The bottom of a frustrated band on an infinite chain of linked triangles

The operator cᵢ† puts a particle on site i. H is the sum of h over all shifts of the site numbers by multiples of 3. Enclose the lowest one-particle energy E₀ for
  (a) h = (−c₁†c₂ − c₁†c₃ + 2c₂†c₃ − c₃†c₄ + h.c.) + c₁†c₁ − c₂†c₂ − c₃†c₃
  (b) h = (−2c₁†c₂ − 2c₁†c₃ + c₂†c₃ + c₃†c₄ + h.c.) + 2c₂†c₂ + c₃†c₃
  (c) h = (−c₁†c₂ − c₁†c₃ + c₂†c₃ − c₃†c₄ + h.c.) − c₁†c₁ − c₂†c₂ − c₃†c₃
  (d) h = (2c₁†c₂ + 2c₁†c₃ + c₂†c₃ − c₃†c₄ + h.c.) + c₁†c₁ + c₂†c₂ − c₃†c₃

Bounds are rounded outwards (lower ones down, upper ones up). Percentages come from the rounded numbers as printed.

(a) For amplitudes that gain a phase z = exp(ik) per cell, H becomes
  [1, −1, −1 − z⁻¹]
  [−1, −1, 2]
  [−1 − z, 2, −1]
Making every hopping negative can only lower E₀, as replacing ψ by |ψ| shows. The least ratio Hψ/ψ of any positive ψ is then a lower bound (Barta). With all hoppings negative and z = 1, (4, 6, 7) goes to (−16, −24, −27), so E₀ ≥ −4.

With the true signs, and x = cos k in [−1, 1], the leading minors of H + 3.2 are
  4.2
  8.24
  −0.4x + 0.928 ≥ 0.528, least at x = 1
The last is never negative and the others are positive, so by Sylvester's criterion E₀ ≥ −3.2. But det(H + 3.1) = −0.2x − 0.619 is −0.819 at x = 1, so a level lies below −3.1.

Hence −3.2 ≤ E₀ ≤ −3.1, a gap of 3.6% of the upper bound's depth below the spectrum's mean (at −1/3). Numerically (uncertified) E₀ ≈ −3.1623, so the upper bound has 62% of the slack.

(b) Now H(z) is
  [0, −2, −2 + z⁻¹]
  [−2, 2, 1]
  [−2 + z, 1, 1]
With all hoppings negative and z = 1, (9, 5, 7) goes to (−31, −15, −25), so E₀ ≥ −25/7 ≥ −3.58.

With the true signs, the leading minors of H + 2.8 are
  2.8
  9.44
  15.2x + 17.072 ≥ 1.872, least at x = −1
So E₀ ≥ −2.8. But det(H + 2.7) = 14.8x + 13.953 is −0.847 at x = −1, so a level lies below −2.7.

Hence −2.8 ≤ E₀ ≤ −2.7, a gap of 2.7% of the upper bound's depth below the spectrum's mean (at 1). Numerically E₀ ≈ −2.7321, so the lower bound has 68% of the slack.

(c) Now H(z) is
  [−1, −1, −1 − z⁻¹]
  [−1, −1, 1]
  [−1 − z, 1, −1]
With all hoppings negative and z = 1, (4, 3, 4) goes to (−15, −11, −15), so E₀ ≥ −15/4 = −3.75.

With the true signs, the leading minors of H + 3 are
  2
  3
  −2x + 2 ≥ 0, least at x = 1
So E₀ ≥ −3. The determinant reaches 0. The bounds meet, so E₀ = −3.

(d) Now H(z) is
  [1, 2, 2 − z⁻¹]
  [2, 1, 1]
  [2 − z, 1, −1]
With all hoppings negative and z = 1, (6, 4, 7) goes to (−23, −15, −29), so E₀ ≥ −29/7 ≥ −4.15.

With the true signs, the leading minors of H + 3.2 are
  4.2
  13.64
  12.8x + 12.808 ≥ 0.008, least at x = −1
So E₀ ≥ −3.2. But det(H + 3.1) = 12.4x + 10.301 is −2.099 at x = −1, so a level lies below −3.1.

Hence −3.2 ≤ E₀ ≤ −3.1, a gap of 2.9% of the upper bound's depth below the spectrum's mean (at 1/3). Numerically E₀ ≈ −3.1996, so the upper bound has over 99% of the slack.